Intermediate Hamiltonians for the exponential-cosine screened Coulomb potential in two dimensions

In the continuum in two dimensions, H = −½∇² + V(r) in atomic units, with V(r) = −e^(−0.005r) cos(0.005r)/r. Bound the lowest level E with |m| = 2, by splitting off a solvable Coulomb Hamiltonian H₀ and projecting the rest on N functions. Errors, in brackets, are relative to the binding energy.

Bounds are rounded outwards (lower ones down, upper ones up), and the Sturmians' κ and Z in the safe direction. Errors come from the printed numbers; those marked "under" are worst cases, rounded up.

Write H = H₀ + W with W > 0. By Cauchy–Schwarz, W ≥ Σ|i⟩(B⁻¹)ᵢⱼ⟨j| for any N functions, where Bᵢⱼ = ⟨i|1/W|j⟩. Bazley takes H₀'s lowest eigenstates, so the levels are bounded below by those of an N×N matrix, but capped at the first level of H₀ that is left out. Ritz's upper bound uses ⟨i|W|j⟩ in place of B⁻¹. Integrals and eigenvalues are enclosed in interval arithmetic, and errors are measured from the middle of a validated node count's interval. The tables give that matrix's lowest eigenvalue, the cap, and the resulting bounds.

For |m| = 2, −0.0750026670 < E < −0.0750026668, and the next level is between −0.03582870 and −0.03582868. The base potential −1/r leaves W = 1/r − cos(0.005r)e^(−0.005r)/r. H₀'s levels begin −0.08, −2/49 and −2/81, and its first two reduced radial functions are r^(5/2) e^(−2r/5) and (1 − 4r/35)r^(5/2) e^(−2r/7). In the first, ⟨1/W⟩ ≈ 200.10676784, whose inverse 0.004997332228 replaces ⟨W⟩ ≈ 0.00499733322. For N = 2, with normalized functions, B ≈ [[200.10676784, −0.082677163], [−0.082677163, 200.49617731]] and B⁻¹ ≈ [[0.0049973330796, 2.06071421×10⁻⁶], [2.06071421×10⁻⁶, 0.0049876271148]].
N | matrix's lowest | cap | lower | Ritz | lower, next level
1 | −0.075002667772 | −2/49 | −0.07500266778 (1.2×10⁻⁶%) | −0.07500266678 (under 3×10⁻⁷%) | −0.0409 (14%)
2 | −0.075002667029 | −2/81 | −0.07500266703 (under 4×10⁻⁷%) | −0.07500266689 (under 2×10⁻⁷%) | −0.0358286994 (under 0.00006%)
3 | −0.075002666962 | −2/121 | −0.07500266697 (under 3×10⁻⁷%) | −0.07500266689 (under 2×10⁻⁷%) | −0.0358286918 (under 0.00004%)

Bound Coulomb states are not complete, but the Sturmians Sₙ, which are r^(5/2) e^(−κr) times Laguerre polynomials orthonormal in the weight 1/r, are. With a base −Z/r, they make H₀ + ½κ² diagonal, with entries κ(n + 2.5) − Z for n = 0, 1, …. Projecting W on Sₙ/r then proves E ≥ −½κ² if that diagonal plus B⁻¹ is positive, and no omitted entry is negative. Any Z ≥ 1 keeps W positive, and Z is taken about as large as the omitted entries allow. The Ritz column uses its own κ, at which −½κ² is its result. For N = 1, κ = 0.3873086 and Z = 1.35 give the entries −0.3817285 and 0.0055801, and B⁻¹ ≈ 0.381728518 lifts the first to 1.8×10⁻⁸. For N = 2, κ = 0.3873052219 and Z = 1.74 give the entries −0.77173694525, −0.38443172335 and 0.00287349855. Then B ≈ [[1.295351433168, 0.02379270295808], [0.02379270295808, 1.275136353540]], and the sum [[0.000518996224, −0.0144094835], [−0.0144094835, 0.400066999]] has determinant 4.7×10⁻¹¹.
N | κ | Z | lower | Sturmian Ritz | time
1 | 0.3873086 | 1.35 | −0.0750040 (0.0018%) | −0.074919 (0.11%) | 80 ms
2 | 0.3873052219 | 1.74 | −0.07500266746 (under 9×10⁻⁷%) | −0.07500251 (0.00021%) | 0.2 s
From below, these Sturmians don't beat the best result with three bound states.